A band-filling lower bound for the Kondo lattice model on the strained honeycomb lattice at n = 5/6

Spin-½ electrons move on an infinite two-dimensional lattice with sites A and B in each cell. Each site i also has a localized spin ½, labelled i′. Each cell's bonds, with the far end's cell offset in brackets, are of two types:
  α (zigzag chains): B–A(1,0), B–A(0,1), with t = 1
  β (between chains): A–B, with t = 2
Each site has three bonds.

  H = −Σ_bonds t T_ij + Σ_sites J_K S_i·S_i′,

with T_ij = Σ_σ (c†_iσ c_jσ + h.c.), n_i = n_i↑ + n_i↓ and S_i the spin at i. Here J_K = 2. There are n = 5/6 electrons per site, or 5/3 per cell, and e is the ground-state energy per site. How well does Pauli's principle for composite fermions bound e?

Bounds are rounded outwards (lower ones down, upper ones up). Gaps and percentages come from the printed numbers.

All sites are equivalent, so a ground state averaged over lattice symmetries and spin rotations has ⟨n_iσ⟩ = 5/12. Let F_i = (S_i′·σ)c_i, with σ the Pauli matrices, and y = S_i·S_i′. Summed over spin, c†F = 2y and F†F = (3/4)n_i − 2y. The mean anticommutators are 1 for c and 3/4 − 2⟨y⟩ for F, with no cross term, and ⟨y⟩ ≥ −5/8 makes the latter at most 2. For any μ and λ, H − (μ − 3λ/4)N is a quadratic form in (c, F), and each level ε of the hopping matrix gives it the block [[ε − μ, 0.5 + λ/2], [0.5 + λ/2, λ]]. Since 0 ≤ A†A ≤ {A, A†} for any sum A of these operators, the matching block of occupations lies between 0 and diag(1, 2). Its least energy f is the sum of the negative eigenvalues of that diagonal matrix times the form's block. They solve E² − τE + D = 0, with τ the product's trace and D its determinant. With both spins,
  e ≥ (5/6)μ − 0.625λ + 2 avg f(ε),
where avg is the mean over the levels.

At wave vector k the levels solve ε² − 6 − 4 cos k₁ − 4 cos k₂ − 2 cos(k₁ − k₂) = 0. Let w sum the products of t over the walks of j steps from A to each site. By j:
    1: 2 on B; 1 on B(−1,0), B(0,−1). Σw² = 6.
    2: 6 on A; 2 on A(−1,0), A(0,−1), A(0,1), A(1,0); 1 on A(−1,1), A(1,−1). Σw² = 54.
    3: 16 on B; 11 on B(−1,0), B(0,−1); 4 on B(−1,−1), B(−1,1), B(0,1), B(1,−1), B(1,0); 2 on B(−2,0), B(0,−2); 1 on B(−2,1), B(1,−2). Σw² = 588.
    4: 54 on A; 28 on A(−1,0), A(0,−1), A(0,1), A(1,0); 20 on A(−1,1), A(1,−1); 8 on A(−1,−1), A(1,1); 4 on A(−2,0), A(−2,1), A(−1,2), A(0,−2), A(0,2), A(1,−2), A(2,−1), A(2,0); 1 on A(−2,2), A(2,−2). Σw² = 7110.
    5: 164 on B; 130 on B(−1,0), B(0,−1); 72 on 3 sites; 68 on B(0,1), B(1,0); 40 on B(−2,0), B(0,−2); 29 on B(−2,1), B(1,−2); 16 on B(1,1); 12 on 4 sites; 8 on B(0,2), B(2,0); 6 on B(−2,2), B(2,−2); 4 on 4 sites; 1 on B(−3,2), B(2,−3). Σw² = 91476.
    6: 588 on A; 372 on 4 sites; 303 on A(−1,1), A(1,−1); 168 on A(−1,−1), A(1,1); 102 on 4 sites; 96 on 4 sites; 42 on A(−2,2), A(2,−2); 24 on 4 sites; 12 on 4 sites; 8 on 4 sites; 6 on 4 sites; 1 on A(−3,3), A(3,−3). Σw² = 1224636.
The moment M_j = avg ε^j is (−1)^j w at the start, and M_2j = Σw². So M_2 = 6, M_4 = 54, M_6 = 588 and M_8 = 7110, and odd ones vanish.

A site's |t| add up to 4, so x = ε/4 lies in [−1, 1], and any polynomial p(x) ≤ f there gives a bound. It suffices that p ≤ 0, p ≤ τ and p² − τp + D ≥ 0, which exact root isolation confirms. The mean of x^j is M_j/4^j, shown rounded where it is long.
  μ = −0.7, λ = 0.1: τ = ε + 0.9, D = 0.2ε − 0.465, p = −1.359x² + 1.66x − 0.513, and −31/48 + 2(−0.513 − 1.359 × 0.375) gives e ≥ −2.6911.
  μ = −0.8, λ = 0.1: τ = ε + 1, D = 0.2ε − 0.445, p = 0.363x⁴ + 0.219x³ − 1.672x² + 1.489x − 0.4, and −35/48 + 2(−0.4 − 1.672 × 0.375 + 0.363 × 27/128) gives e ≥ −2.6301.
  μ = −1, λ = 0.1: τ = ε + 1.2, D = 0.2ε − 0.405, p = −0.011x⁶ − 0.331x⁵ + 0.433x⁴ + 0.702x³ − 1.717x² + 1.215x − 0.299, and −43/48 + 2(−0.299 − 1.717 × 0.375 + 0.433 × 27/128 − 0.011 × 0.14355) gives e ≥ −2.6021.
For the last, with each entry rounded from its exact value:
ε | τ | D | roots | f | p
−4 | −2.800 | −1.205 | −3.179, 0.379 | −3.179 | −3.180
−3 | −1.800 | −1.005 | −2.247, 0.447 | −2.247 | −2.259
−2 | −0.800 | −0.805 | −1.382, 0.582 | −1.382 | −1.386
−1 | 0.200 | −0.605 | −0.684, 0.884 | −0.684 | −0.719
0 | 1.200 | −0.405 | −0.275, 1.475 | −0.275 | −0.299
1 | 2.200 | −0.205 | −0.090, 2.290 | −0.090 | −0.090
2 | 3.200 | −0.005 | −0.002, 3.202 | −0.002 | −0.016
3 | 4.200 | 0.195 | 0.047, 4.153 | 0 | −0.001
4 | 5.200 | 0.395 | 0.077, 5.123 | 0 | −0.008

Upper bounds come from trial states. Uncorrelated sites, filled at random so as to minimize just the on-site terms, have energy −1.25. A Fermi sea among frozen local spins (hardly any net spin) gives e ≤ −2.1762. Separate strips holding 5/6 of the bonds, in matrix-product states of bond dimension 120, give e ≤ −2.2913. A gap is the distance from a lower bound to −2.2913, relative to the energy −1.25 + 2.2913 = 1.0413 gained over the uncorrelated sites.

Higher degrees use longer walks:
highest degree allowed | μ | λ | lower bound | gap | seconds
2 | −0.7 | 0.1 | −2.6911 | 38% | 0.1
4 | −0.8 | 0.1 | −2.6301 | 33% | 0.1
6 | −1 | 0.1 | −2.6021 | 30% | 0.1
8 | −1.03 | 0.08 | −2.5881 | 29% | 0.2
12 | −1.03 | 0.09 | −2.5838 | 28% | 0.2
16 | −1.04 | 0.09 | −2.5832 | 28% | 0.3
24 | −1.03 | 0.09 | −2.5827 | 28% | 0.6

Bounding the two parts of H separately gives −2.1342 for the free band (at degree 24) and −1.25 for the on-site term, or −3.3842 together, a gap of 105%. The table's last row closes 73% of that. With λ = 0, which leaves out the identity for F†F, degree 24 gives −2.6448 in place of −2.5827.

Anderson's bound instead spreads one cell of H − μN over equivalent terms of an operator h on the sites A00 B00 A01 A10, numbered from 1, and takes its lowest level over all particle numbers. Sites are named by position, so B10 is site B of cell (1,0). The best weights, at μ = −0.73, round to
  h = −2(T_23 + T_24)/2 − 2 T_12 + 0.48 S_1·S_1′ + 3.52 S_2·S_2′ + 0.25 n_1 + 1.21 n_2.
With 0, 1, 2, … electrons the lowest levels are about 0.00, −3.21, −4.038, −4.038, −4.038, −4.036, −3.89, −2.16, 2.92. The proved minimum gives e ≥ [−4.0383 − 0.73 × 5/3]/2 ≥ −2.6275. A separate certificate, not shown, has less rounded coefficients, and its own minimum over all particle numbers gives −2.6273.
Below, J_K varies, and new upper bounds are from mean-field states or uncorrelated sites.
J_K | separate parts | degree 24 | cluster | upper bound
0.5 | −2.4467 | −2.1812 | −2.4254 | −2.1293
1 | −2.7592 | −2.2769 | −2.4605 | −2.1391
2 | −3.3842 | −2.5827 | −2.6273 | −2.2913
4 | −4.6342 | −3.4605 | −3.3989 | −2.5000
8 | −7.1342 | −5.6749 | −5.6713 | −5.0000
The cluster beats the degree-24 bound at J_K = 4 and 8.

Result: −2.5827 ≤ e ≤ −2.2913, a gap of 28%. The lower bound comes from band filling at degree 24, by a separate certificate that is not shown. The best mean-field energy found, −2.1762, is too high by 0.1151 to 0.4065.